Rydberg blockade on a king's graph with vacancies (43 atoms), at detuning Δ = 3

43 atoms sit on a square grid of spacing 1 (dots are empty):
  1  2  3  4  5  6  7
  8  9  .  . 10 11  .
 12 13 14 15 16 17 18
 19 20 21 22  . 23 24
 25 26 27 28 29 30 31
 32 33 34 35 36 37 38
 39 40  . 41  . 42 43
A radius of 1.6 blockades 118 pairs. No such pair may be doubly excited. In units of half the Rabi frequency, H = −Σ σˣᵢ − Δk on the allowed configurations, where k counts excited atoms and Δ = 3. Bound the lowest energy E₀.

Bounds, including those on Hψ/ψ, ⟨k⟩ and the cliques' levels, are rounded outwards (lower ones down, upper ones up). Widths come from the printed bounds.

Keeping the blockade only inside the cliques {1,2,8,9}, {3,4}, {5,6,10,11}, {7}, {12,13,19,20}, {14,15,21,22}, {16}, {17,18}, {23,24,30,31}, {25}, {26,27,34}, {28,29,35,36}, {32,33,39,40}, {37,38,42,43}, {41} enlarges the space, which can only lower the energy. Each clique is then a superatom whose drive grows as √size, with lowest level −(3 + √(9 + 4×4))/2 = −4, −(3 + √(9 + 4×3))/2 > −3.792, −(3 + √(9 + 4×2))/2 > −3.562 and −(3 + √(9 + 4×1))/2 > −3.303, so E₀ ≥ −8×4 − 3.792 − 2×3.562 − 4×3.303 = −56.128. Keeping it inside the larger parts {1…21} and {22…43}, with 3694 and 3232 states, certified diagonalization gives E₀ ≥ −27.081 − 24.033 = −51.114.

Off-diagonal elements are ≤ 0, so E₀ ≥ min Hψ/ψ for any ψ > 0 (Barta). The N(k) configurations with k excitations leave at most F(k) atoms free to be excited. Take ψ = 1.3ᵏ. Then Hψ/ψ (last column) is lowest for an excited set that leaves the most free:
k | N | F | −k/1.3 − 3k − 1.3F ≥
0 | 1 | 43 | −55.9
1 | 43 | 40 | −55.77
2 | 785 | 37 | −55.64
3 | 7999 | 34 | −55.51
4 | 50,365 | 32 | −56.68
5 | 205,209 | 28 | −55.25
6 | 551,809 | 25 | −55.12
7 | 982,683 | 22 | −54.99
8 | 1,149,683 | 19 | −54.86
9 | 870,301 | 15 | −53.43
10 | 420,067 | 13 | −54.6
11 | 128,598 | 9 | −53.17
12 | 24,631 | 7 | −54.34
13 | 2814 | 4 | −54.2
14 | 170 | 2 | −55.37
15 | 4 | 0 | −56.54
So this ψ gives E₀ ≥ −56.68. From above, ψ = 7.2ᵏ weights the rows by N×51.84ᵏ, mostly k = 12 (2.1%), k = 13 (12.3%), k = 14 (38.5%) and k = 15 (46.9%). The unrounded weights give ⟨k⟩ ≥ 14.298, so E₀ ≤ −(3 + 2/7.2)⟨k⟩ ≤ −46.86.

Now let ψ be any function of k. Barta gives E₀ ≥ −54.33 if every ratio r(k) = ψ(k+1)/ψ(k) has F(k)r(k) ≤ 54.33 − 3k − k/r(k−1). Rounding each down:
  r(0) = 54.33/43 → 1.263
  r(1) = (54.33 − 3 − 1/1.263)/40 → 1.263
  r(2) = (54.33 − 6 − 2/1.263)/37 → 1.263
  r(3) = (54.33 − 9 − 3/1.263)/34 → 1.263
  then 1.223, 1.258, 1.262, 1.262, 1.262, 1.346, 1.3, 1.429, 1.418, 1.54, 1.619
and finally 54.33 − 45 − 15/1.619 ≈ 0.065 ≥ 0. This is a tridiagonal eigenproblem with squared off-diagonals (k+1)F(k) = 43, 80, 111, 136, 160, 168, 175, 176, 171, 150, 143, 108, 91, 56, 30. Rayleigh's upper bound replaces F(k) by its mean (k+1)N(k+1)/N(k), giving 43, 73.0, 91.7, 101, 102, 96.8, 87.3, 74.9, 61.3, 48.3, 37.0, 27.6, 19.3, 11.8, 5.29.

Barta's and Rayleigh's bounds, each optimized separately, with parameters counted after symmetry and widths relative to the 1.89 that driving provably gains below −45:
  ψ(k), from the two tridiagonal eigenvalues (15 parameters): [−54.33, −46.89], 394%
The larger parts do better from below, and narrow that to [−51.114, −46.89], 223%.

Elsewhere ψ(k) gives [−9.27, −8.28] at Δ = −4, [−24.78, −18.43] at Δ = 0, [−42.69, −33.17] at Δ = 2 and [−301.50, −300.26] at Δ = 20. For large Δ the ends approach −15Δ − 30/Δ and −15Δ − 5.29/Δ.